Bottom of the lowest band, from local energies, in an orthorhombic lattice with space group Pbca

A particle in the infinite continuum has H = −∇² + V, where

V = 8 C₁ − 5 C₂ + 8 C₃
C₁ = cos x cos y cos z
C₂ = sin 2x sin y
C₃ = sin 2x cos y sin z

The coordinates are the phases bᵢ·r of the cell's reciprocal basis, so ∇² = ∂x² + 1.5∂y² + 2∂z², with energies in units of ħ²b₁²/2m. Reciprocal vectors G = (h, j, l) have integer entries, and |G|² = h² + 1.5j² + 2l². Bound the least energy E₀, which is measured from V's mean.

Bounds are rounded outwards (lower ones down, upper ones up). Percentages come from the printed numbers.

Term by term V ≥ −(8×1 + 5×1 + 8×1) = −21, and subdividing the cell proves V ≥ v = −11.2. To improve on E₀ ≥ −11.2, write H = (∇ + ∇S)†·(∇ + ∇S) + ε, with S real and periodic. Here ε = V + ∇²S − |∇S|² is the local energy of exp(−S). The first term is nonnegative and annihilates exp(−S), so min ε ≤ E₀ ≤ max ε (Barta).

Build S from C₁, C₂ and C₃. Each symmetrized wave C below has −∇²C = tC, so its coefficient in ∇Cᵢ·∇Cⱼ is that in CᵢCⱼ times (tᵢ + tⱼ − t)/2.

wave | t | size at most
C₁ | 4.5 | 1
C₂ | 5.5 | 1
C₃ | 7.5 | 1
C₄ = cos 2x | 4 | 1
C₅ = cos 2y | 6 | 1
C₆ = sin 2y sin z | 8 | 1
C₇ = cos 2z | 8 | 1
C₈ = sin x sin 2y cos z | 9 | 1
C₉ = sin x sin 2z | 9 | 1
C₁₀ = cos 2x cos 2y | 10 | 1
C₁₁ = cos 2x cos 2z | 12 | 1
C₁₂ = cos 2y cos 2z | 14 | 1
C₁₃ = sin x cos 2y sin 2z | 15 | 1
C₁₄ = cos 4x | 16 | 1
C₁₅ = sin 3x sin 2y cos z | 17 | 1
C₁₆ = sin 3x sin 2z | 17 | 1
C₁₇ = cos 2x cos 2y cos 2z | 18 | 1
C₁₈ = cos 4x cos 2y | 22 | 1
C₁₉ = sin 3x cos 2y sin 2z | 23 | 1
C₂₀ = cos 4x sin 2y sin z | 24 | 1
C₂₁ = cos 4x cos 2z | 24 | 1
C₂₂ = cos 4x cos 2y cos 2z | 30 | 1

C₁² = 1/8 + (1/8) C₄ + (1/8) C₅ + (1/8) C₇ + (1/8) C₁₀ + (1/8) C₁₁ + (1/8) C₁₂ + (1/8) C₁₇, so |∇C₁|² = 9/16 + (5/16) C₄ + (3/16) C₅ + (1/16) C₇ − (1/16) C₁₀ − (3/16) C₁₁ − (5/16) C₁₂ − (9/16) C₁₇
C₁C₂ = (1/4) C₈ + (1/4) C₁₅, so ∇C₁·∇C₂ = (1/8) C₈ − (7/8) C₁₅
C₁C₃ = (1/8) C₉ + (1/8) C₁₃ + (1/8) C₁₆ + (1/8) C₁₉, so ∇C₁·∇C₃ = (3/16) C₉ − (3/16) C₁₃ − (5/16) C₁₆ − (11/16) C₁₉
C₂² = 1/4 − (1/4) C₅ − (1/4) C₁₄ + (1/4) C₁₈, so |∇C₂|² = 11/8 − (5/8) C₅ + (5/8) C₁₄ − (11/8) C₁₈
C₂C₃ = (1/4) C₆ − (1/4) C₂₀, so ∇C₂·∇C₃ = (5/8) C₆ + (11/8) C₂₀
C₃² = 1/8 + (1/8) C₅ − (1/8) C₇ − (1/8) C₁₂ − (1/8) C₁₄ − (1/8) C₁₈ + (1/8) C₂₁ + (1/8) C₂₂, so |∇C₃|² = 15/16 + (9/16) C₅ − (7/16) C₇ − (1/16) C₁₂ + (1/16) C₁₄ + (7/16) C₁₈ − (9/16) C₂₁ − (15/16) C₂₂

For S = s₁C₁ + s₂C₂ + s₃C₃, ε has mean −0.5625 s₁² − 1.375 s₂² − 0.9375 s₃², and its terms include C₁ times 8 − 4.5 s₁, C₂ times −5 − 5.5 s₂ and C₃ times 8 − 7.5 s₃.

The coefficients 16/9, −10/11 and 16/15 would make ∇²S cancel V. Tuned for a term-by-term estimate, S = 0.4 C₁ − 0.41 C₂ + 0.72 C₃ gives
ε = −0.8071375 + 6.2 C₁ − 2.745 C₂ + 2.6 C₃ − 0.05 C₄ − 0.2165375 C₅ + 0.369 C₆ + 0.2168 C₇ + 0.041 C₈ − 0.108 C₉ + 0.01 C₁₀ + 0.03 C₁₁ + 0.0824 C₁₂ + 0.108 C₁₃ − 0.1374625 C₁₄ − 0.287 C₁₅ + 0.18 C₁₆ + 0.09 C₁₇ + 0.0043375 C₁₈ + 0.396 C₁₉ + 0.8118 C₂₀ + 0.2916 C₂₁ + 0.486 C₂₂.
The waves add up to at most 15.461 in size, so E₀ ≥ −16.27, which is no better than v.

Tuned for the true minimum, S = 0.88 C₁ − 0.36 C₂ + 0.71 C₃ gives
ε = −1.08639375 + 4.04 C₁ − 3.02 C₂ + 2.675 C₃ − 0.242 C₄ − 0.34775625 C₅ + 0.3195 C₆ + 0.17214375 C₇ + 0.0792 C₈ − 0.2343 C₉ + 0.0484 C₁₀ + 0.1452 C₁₁ + 0.27350625 C₁₂ + 0.2343 C₁₃ − 0.11250625 C₁₄ − 0.5544 C₁₅ + 0.3905 C₁₆ + 0.4356 C₁₇ − 0.04234375 C₁₈ + 0.8591 C₁₉ + 0.7029 C₂₀ + 0.28355625 C₂₁ + 0.47259375 C₂₂.
Subdivision proves −5.31 ≤ ε ≤ 5.0 everywhere.

Since min ε is concave in S, it can be maximized numerically, and then proved by subdivision. The listed waves join S in order of their terms' sizes in the last ε above. The shortfall is measured from the upper end of −3.348 ≤ E₀ ≤ −3.347, which Ritz's method and a Schur complement give in 476 fully symmetric functions (the ground state is positive, so it has that symmetry).

waves in S | rounded coefficients of C₁, C₂, C₃ | E₀ ≥ | relative shortfall | time
C₁, C₂ and C₃ | 0.87, −0.36, 0.71 | −5.31 | 59% | 0.2 s
+ C₁₉, C₂₀ | 0.91, −0.61, 0.72 | −4.96 | 48% | 0.6 s
+ C₁₅, C₁₇, C₂₂ | 1.1, −0.54, 0.86 | −4.59 | 37% | 4.0 s
+ C₅, C₆, C₁₂, C₁₆, C₂₁ | 1.2, −0.58, 0.83 | −4.13 | 23% | 0.4 s
+ C₄, C₇, C₈, C₉, C₁₀, C₁₁, C₁₃, C₁₄, C₁₈ | 1.2, −0.62, 0.84 | −3.89 | 16% | 0.7 s
+ 22 more from the previous row's ε | 1.4, −0.65, 0.89 | −3.63 | 8.5% | 1.4 s

Second-order perturbation theory gives −8²×(1/8)/4.5 − 5²×(1/4)/5.5 − 8²×(1/8)/7.5 ≈ −3.981, which is provably too low, by about 19% of |E₀|.

Scale V by λ, and compare the first row's bound and relative shortfall with those of the Schur complement on the 6 functions of least t, which lowers λV among the rest to a floor proved afresh for each λ. Barta's bounds use the unrounded coefficients.

λ | E₀ at most | floor of λV | rounded coefficients in S | Barta | Schur
0.25 | −0.2457 | −2.79 | 0.36, −0.15, 0.25 | −0.629 (156%) | −0.2477 (0.81%)
1 | −3.347 | −11.2 | 0.87, −0.36, 0.71 | −5.31 (59%) | −5.03 (50%)
4 | −26.2 | −44.6 | 1.8, −0.83, 1.7 | −31.0 (18%) | −43.4 (66%)
16 | −139.6 | −179 | 3.7, −1.9, 3.5 | −148.9 (6.7%) | −206 (48%)

Barta's bound is the higher only at λ = 4 and 16.